Young-diagram inequalities for an SU(3) strip with five sites, one pentagon and one hexagon per cell

For each n ∈ ℤ, the sites aₙ, bₙ, cₙ, dₙ and fₙ have three states (colours), P swaps two sites, and

H = Σₙ [P(aₙ, bₙ) + P(aₙ, dₙ) + P(bₙ, fₙ) + P(cₙ, dₙ) + P(cₙ, fₙ) + P(dₙ, bₙ₊₁) + P(fₙ, cₙ₊₁)].

Bound the ground-state energy per cell, e, in exact rationals.

Bounds and percentage ranges are rounded outwards (lower ends down, upper ends up). The gap and percentages come from the printed bounds.

Averaged over n, let x = ⟨P(aₙ, bₙ) + P(aₙ, dₙ)⟩/2, y = ⟨P(bₙ, fₙ) + P(cₙ, dₙ)⟩/2, z = ⟨P(cₙ, fₙ)⟩, u = ⟨P(dₙ, bₙ₊₁)⟩ and v = ⟨P(fₙ, cₙ₊₁)⟩, so that e = 2x + 2y + z + u + v. A block here is two groups of sites, with one coupling inside each and one between them. The sum P(A) of all swaps in a group equals Σ(column − row) over the boxes of its Young diagram, which has at most three rows and is written by row lengths. The swaps across are P(A; B) = P(A ∪ B) − P(A) − P(B), and α⊗β → γ gives the diagrams of A, B and A ∪ B. A block's lowest level, averaged over its images under the lattice's symmetries, is a linear inequality on the means, and a linear program combines these.

Single bonds give x ≥ −1, y ≥ −1, z ≥ −1, u ≥ −1 and v ≥ −1, so e ≥ −2 − 2 − 1 − 1 − 1 = −7. Such blocks of three gain nothing in x, y, z, u and v alone.

Blocks of four sites:
- P(a₁, c₁, b₂; d₁) is least for [21]⊗[1] → [211], at −2 − 0 = −2, so x + y + u ≥ −2 (the last optimum had −3).
- P(f₁, d₂, f₂; c₂) is least for [21]⊗[1] → [211], at −2 − 0 = −2, so y + z + v ≥ −2 (was −3).
Then e = x + (x + y + u) + (y + z + v) ≥ −1 − 2 − 2 = −5. An optimal point is x = −1, y = 0, z = −1, u = −1, v = −1. Such blocks of five or six gain nothing in x, y, z, u and v alone.

Bring in the uncoupled p = ⟨P(bₙ, dₙ)⟩, which must cancel in the end:
- P(a₁, b₁, c₁, b₂; d₁) is least for [22]⊗[1] → [221], at −2 − 0 = −2, tied with [31]⊗[1] → [311], so x + y + u + p ≥ −2.
- 2P(b₁, d₁; a₁) − P(b₁, d₁) is least for [11]⊗[1] → [111], at 2(−3 + 1) − (−1) = −3, tied with [2]⊗[1] → [21], so 4x − p ≥ −3.
Then e = (3/4)(x + y + u) + (1/4)(x + y + u + p) + (1/4)(4x − p) + (y + z + v) ≥ −3/2 − 1/2 − 3/4 − 2 = −19/4 = −4.75. An optimal point is x = −3/4, y = −1/4, z = −3/4, u = −1, v = −1, p = 0.

All two-group blocks of up to six among seven consecutive sites (ordered a₁, b₁, c₁, d₁, f₁, a₂, …), with 20 unknowns, give e ≥ −4.7203 from 17 inequalities, a separate certificate that is not printed. The uncoupled p was picked with hindsight, by trying subsets of the means in this program's certificate.

From above, take products of antisymmetrized blocks. A swap is −1 inside one, and between blocks its mean is the chance of equal colours. Periods of 1 and 2 cells were searched.
- Single sites, repeated every cell: give colour 1 to a₁, c₁, colour 2 to b₁ and colour 3 to d₁, f₁. Then x = 0, y = 0, z = 0, u = 0 and v = 0, so e ≤ 0.
- Pairs, repeated every two cells: antisymmetrize a₁b₁ in colours {1, 2}, c₁f₁ in colours {1, 3}, d₁b₂ in colours {2, 3}, a₂d₂ in colours {1, 3} and c₂f₂ in colours {1, 2}. Then x = (−2×1 + 2×1/4)/4 = −3/8, y = 1/4, z = −1, u = (−1 + 1/4)/2 = −3/8 and v = 1/4, so e ≤ −11/8 = −1.375.
- Up to three sites, repeated every two cells: antisymmetrize a₁b₁d₁ in a singlet, c₁f₁ in colours {1, 2}, a₂b₂d₂ in a singlet and c₂f₂ in colours {1, 3}. Then x = −1, y = 1/3, z = −1, u = 1/3 and v = 1/4, so e ≤ −7/4 = −1.75.

Numerically, weighted clusters of 9 sites certify e ≥ −4.140 (0.2 s for the best cluster tried), and a matrix-product state of bond dimension 32 certifies e ≤ −3.358 (4 s). The gap between the rational bounds −4.7203 (from all two-group blocks) and −7/4 is 2.97, about 52% of the best upper bound's depth below the infinite-temperature energy of 7/3. By the numerical bounds, the rational lower bound's own error is 19 to 46% of that gap.

The matrix-product state has x = −0.491, y = −0.456, z = −0.735, u = −0.520, v = −0.209 and p = 0.553 (uncertified).

With coupling J on the v bonds, e = 2x + 2y + z + u + Jv. Leaving out the uncoupled pairs, the inequalities above give:

J | optimal x, y, z, u, v | e ≥
0 to 1 | −1, −1, −1, 0, 0 | −5
1 to 4 | −1, 0, −1, −1, −1 | −4 − J